Delsarte–Yudin bounds for 24 particles on a circle with the attractive–repulsive power law r³ − 5r

N = 24 classical particles lie on the unit circle in ℝ², and r is the chord between two. The energy E sums r³ − 5r over all 276 pairs, and E₀ is its minimum. Particles may coincide.

Bounds, including those on the energy's second difference in N, are rounded outwards (lower ones down, upper ones up). Gaps and the slack on the trial come from the printed bounds.

Write r³ − 5r as f(t), with t = x·y = 1 − r²/2. For a pair at the angle θ put P_k(t) = cos kθ. By the addition theorem, each structure factor S_k = 1 + (1/12) Σ_pairs P_k(t) is a sum of squares. For h = Σ c_k P_k,
E = 288 c₀ − 12 h(1) + Σ_pairs (f − h) + 12 Σ_(k≥1) c_k S_k,
so E₀ ≥ 288 c₀ − 12 h(1) if h ≤ f and c₁, c₂, … ≥ 0. Numerically f = −2.97 + 0.170 P₁ + 1.43 P₂ + 0.428 P₃ + 0.220 P₄ + 0.135 P₅ + 0.0922 P₆ + 0.0670 P₇ + 0.0509 P₈ + … No coefficient with 1 ≤ k ≤ 20 is below −10⁻⁵.

Linear programs find h, and interval arithmetic proves h ≤ f. The dual optimum (uncertified) gives a particle w partners at each contact point t, and its first negative S_k shows the least degree worth trying next.
degree | t (w) with w ≥ 0.01 | f(t) | lower bound | next S_k ≤ −0.002 (k ≤ 30) | seconds
1 | 0.167 (23) | −4.303 | −1188 | S₂ = −21 | 0.02
2 | −1 (1.3), 0.669 (21.7) | −2, −3.53 | −950.7 | S₃ = −18 | 0.05
3 | −0.596 (8.3), 0.74 (14.7) | −3.23, −3.231 | −891.6 | S₄ = −20 | 0.07
4 | −1 (4.4), −0.306 (9.3), 0.783 (9.3) | −2, −3.859, −3.008 | −871.6 | S₅ = −22 | 0.06
5 | −0.868 (7.9), −0.018 (7.9), 0.834 (7.2) | −2.443, −4.229, −2.69 | −864.0 | S₆ = −21 | 0.1
7 | −0.925 (6), −0.392 (5.9), 0.362 (5.9), 0.897 (5.3) | −2.256, −3.697, −4.207, −2.176 | −857.47 | S₈ = −21 | 0.07
9 | −0.952 (4.8), −0.594 (4.8), −0.014 (4.7), 0.566 (4.6), 0.927 (4.1) | −2.166, −3.235, −4.232, −3.85, −1.855 | −855.01 | S₁₀ = −21 | 0.09
12 | −1 (1.8), …, −0.133 (3.6), 0.336 (3.6), 0.725 (3.5), 0.949 (3.1) | −2, …, −4.116, −4.232, −3.3, −1.564 | −853.630 | S₁₃ = −20 | 0.1
30 | −1 (1), …, 0.5 (2), 0.707 (2), 0.866 (2), 0.966 (2) | −2, …, −4, −3.379, −2.45, −1.286 | −852.994629 | – | 0.4

The best of 300 descents has, numerically, the same distances around every particle. Its pairs lie at t = −1 (×12), −0.966 (×24), −0.866 (×24), −0.707 (×24), −1/2 (×24), −0.259 (×24), 0 (×24), 0.259 (×24), 1/2 (×24), 0.707 (×24), 0.866 (×24), 0.966 (×24), where f = −2.000, −2.118, −2.449, −2.930, −3.464, −3.939, −4.243, −4.283, −4.000, −3.378, −2.449, −1.287 (at the unrounded t). Its S_k start 0, 0, 0, 0, 0, 0, 0, 0. Its verified energy gives −852.994629 ≤ E₀ ≤ −852.994628. Random positions average −819.97, so the correlation energy (the amount that the upper bound saves) is 33.02. Relative to the correlation energy, the gap is 1000% at degree 1, 296% at 2, 117% at 3, 56% at 4, 33% at 5, 14% at 7, 6.1% at 9, 1.9% at 12 and under 0.0001% at 30.

A short certificate is exactly
h = −3.0004 + 0.117 P₁ + 1.382 P₂ + 0.382 P₃ + 0.176 P₄ + 0.094 P₅ + 0.053 P₆ + 0.03 P₇ + 0.016 P₈ + 0.006 P₉,
with h ≤ f proved on 22 subintervals. It has h(1) = −0.7444 against f(1) = 0, so E₀ ≥ −855.19. Its slack on the trial is 2.20. From unrounded values, the S_k supply under 0.1% of that. The table shares out the rest, assigning the trial's pairs to the nearest local minimum of f − h.
t | P₁, P₂, P₃, P₄, P₅, P₆, P₇, P₈, P₉ | f | h | pairs | share of slack
−0.96 | −0.96, 0.843, −0.659, 0.422, −0.151, −0.132, 0.404, −0.644, 0.832 | −2.1383 | −2.1392 | 60 | 5.5%
−0.626 | −0.626, −0.216, 0.897, −0.906, 0.238, 0.608, −1, 0.643, 0.194 | −3.1522 | −3.1534 | 48 | 5.1%
−0.027 | −0.027, −0.999, 0.081, 0.994, −0.135, −0.987, 0.188, 0.977, −0.241 | −4.2221 | −4.2228 | 72 | 15.0%
0.57 | 0.57, −0.35, −0.969, −0.755, 0.109, 0.879, 0.893, 0.139, −0.734 | −3.8393 | −3.8393 | 48 | 13.4%
0.927 | 0.927, 0.719, 0.405, 0.033, −0.344, −0.671, −0.9, −0.998, −0.95 | −1.8547 | −1.8547 | 48 | 61.0%

The same h gives E₀ ≥ −1.5002N² + 0.3722N for every N.
N | lower | upper
22 | −717.91 | −716.33
23 | −785.05 | −783.17
24 | −855.19 | −852.994628
25 | −928.32 | −925.78
26 | −1004.46 | −1001.53
With the best bounds for 24, this puts E₀(25) − 2E₀(24) + E₀(23) between −7.4 and −2.9.